Delsarte–Yudin and Cohn–Woo three-point bounds for 43 particles on the sphere S⁷ with the long-range repulsion −r

N = 43 classical particles lie on the unit sphere in ℝ⁸, and r is the chord between two. The energy E sums −r over all 903 pairs, and E₀ is its minimum.

Bounds are rounded outwards (lower ones down, upper ones up). The percentages that pairs and triples leave or close come from the printed bounds.

With t = x·y = 1 − r²/2, a pair has f(t) = −(2 − 2t)^(1/2). The zonal polynomials of S⁷ are P₁ = t, P₂ = (8t² − 1)/7, P₃ = (10t³ − 3t)/7, P₄ = (40t⁴ − 20t² + 1)/21, … By the addition theorem, each structure factor S_k = 1 + (2/43) Σ_pairs P_k(t) is a sum of squares. For h = Σ c_k P_k,
E = 924.5 c₀ − 21.5 h(1) + Σ_pairs (f − h) + 21.5 Σ_(k≥1) c_k S_k,
so E₀ ≥ 924.5 c₀ − 21.5 h(1) if h ≤ f and c₁, c₂, … ≥ 0.

Where should h touch f? The uniform moments are ⟨t^j⟩ = 0, 1/8, 0, 3/80, … If S₁ to S_m vanished, a particle's 42 partners would have Σ t^j = 43⟨t^j⟩ − 1 = −1, 35/8, −1, 49/80, … up to j = m. Rule m, the Gauss or Radau quadrature for these sums, puts w partners at each root t of a polynomial. As f's derivatives are nonnegative, its Hermite interpolant there is an h ≤ f. Each has c_k ≥ 0, and proves E₀ ≥ 21.5 Σ w f. The last column is the rule's own 1 + Σ w P_(m+1)(t), which no real configuration can make negative. All entries are calculated from the unrounded t and w.
m | polynomial | t (w) | f(t) | lower bound | S_(m+1)
1 | 42t + 1 | −0.024 (42) | −1.431 | −1292.2 | −5.0
2 | (t + 1)(328t − 27) | −1 (4.12), 0.082 (37.88) | −2.000, −1.355 | −1280.48 | −4.4
3 | 272t² + 56t − 27 | −0.434 (15.99), 0.229 (26.01) | −1.694, −1.242 | −1276.889 | 0.053
At m = 4 the rule needs w = −0.058 at t = −1. Rule 3 has S₅ = 2.1, S₆ = 1.6, S₇ = 0.33, S₈ = 0.77, S₉ = 1.3, and nothing negative up to k = 16, so by duality those degrees add nothing.

For an explicit h of degree 3, round the nodes to −0.4, −0.4, 0.2, 0.2 (doubled where h is tangent). Calculated unrounded and shown to 6 decimals, f's divided differences are
order 0: −1.67332, −1.67332, −1.264911, −1.264911
order 1: 0.597614, 0.680682, 0.790569
order 2: 0.138446, 0.183146
order 3: 0.074501
h = −1.67332 + 0.597614(t + 0.4) + 0.138446(t + 0.4)² + 0.074501(t + 0.4)²(t − 0.2)
= −1.414507 + 0.708371t + 0.183146t² + 0.074501t³
= −1.391614 + 0.730721 P₁ + 0.160253 P₂ + 0.052151 P₃.
Here f − h = (t + 0.4)²(t − 0.2)² f⁽⁴⁾(ξ)/24 ≥ 0, h(1) = −0.448489 and E₀ ≥ −1276.91.

Could real particles follow rule 3? Call its shells A, B. The polynomials ℓ_a = Σ ℓ_ak P_k that are 1 on shell a and 0 on the others are 0.3447 − 1.5085 P₁, 0.6553 + 1.5085 P₁. Sums of their products would be uniform averages, so a pair in shell c, at t, would carry 43 Σ ℓ_ak ℓ_bk P_k(t)/n_k − ℓ_a(1)δ_bc − ℓ_b(1)δ_ac triangles with the other sides a and b, where n_k = 1, 8 counts harmonics. The table uses the unrounded t and ℓ.
ab on c | Gram determinant | count
AA on A | 0.27 | 2.124
AB on A | 0.657 | 12.863
BB on A | 0.661 | 13.151
AA on B | 0.657 | 7.905
AB on B | 0.661 | 8.082
BB on B | 0.867 | 16.932
The counts aren't all integers. About one particle, each of its B partners would see others at azimuthal cosines −0.513 (×8.082), 0.186 (×16.932), so (from the unrounded values) their structure factors on S⁶ would start 0, 0, 0.02, 0.71, 2.1, 1.08.

For three distinct particles x, y, z let u = x·y, v = x·z, p = y·z − uv and q = (1 − u²)(1 − v²). The zonal polynomials of the azimuths about x become Q₀ = 1, Q₁ = p, Q₂ = (7p² − q)/6, Q₃ = (3p³ − pq)/2, Q₄ = (33p⁴ − 18p²q + q²)/16, Q₅ = (143p⁵ − 110p³q + 15pq²)/48, … Averaged over triples, M_k[i, j] = 41⟨u^i v^j Q_k⟩ + ⟨u^(i+j) (1 − u²)^k⟩ is positive semidefinite, by the same addition theorem, and the Gram determinant requires q ≥ p². A semidefinite program adds this up to total degree D, and interval arithmetic verifies its bound.
D | moments | nearest shells t (w) with w > 0.06, uncertified | lower bound | seconds
6 | 22 | −0.43 (16), 0.23 (26) | no gain | 0.1
8 | 40 | −0.43 (16), 0.23 (26) | no gain | 0.4
10 | 66 | −0.43 (16), 0.23 (26) | no gain | 0.7
12 | 101 | −0.43 (16), 0.23 (26) | no gain | 1.3

The best of 1000 numerical descents has, numerically, 8 kinds of site, with t from −0.575 to 0.376. Its verified energy gives −1276.889 ≤ E₀ ≤ −1276.776. Random positions average −1254.56, so the correlation energy (the amount that the upper bound saves) is 22.22. Pairs alone leave 0.51% of the correlation energy. Triples close 0% of that at D = 6, 0% at D = 8, 0% at D = 10 and 0% at D = 12, leaving 0.51%.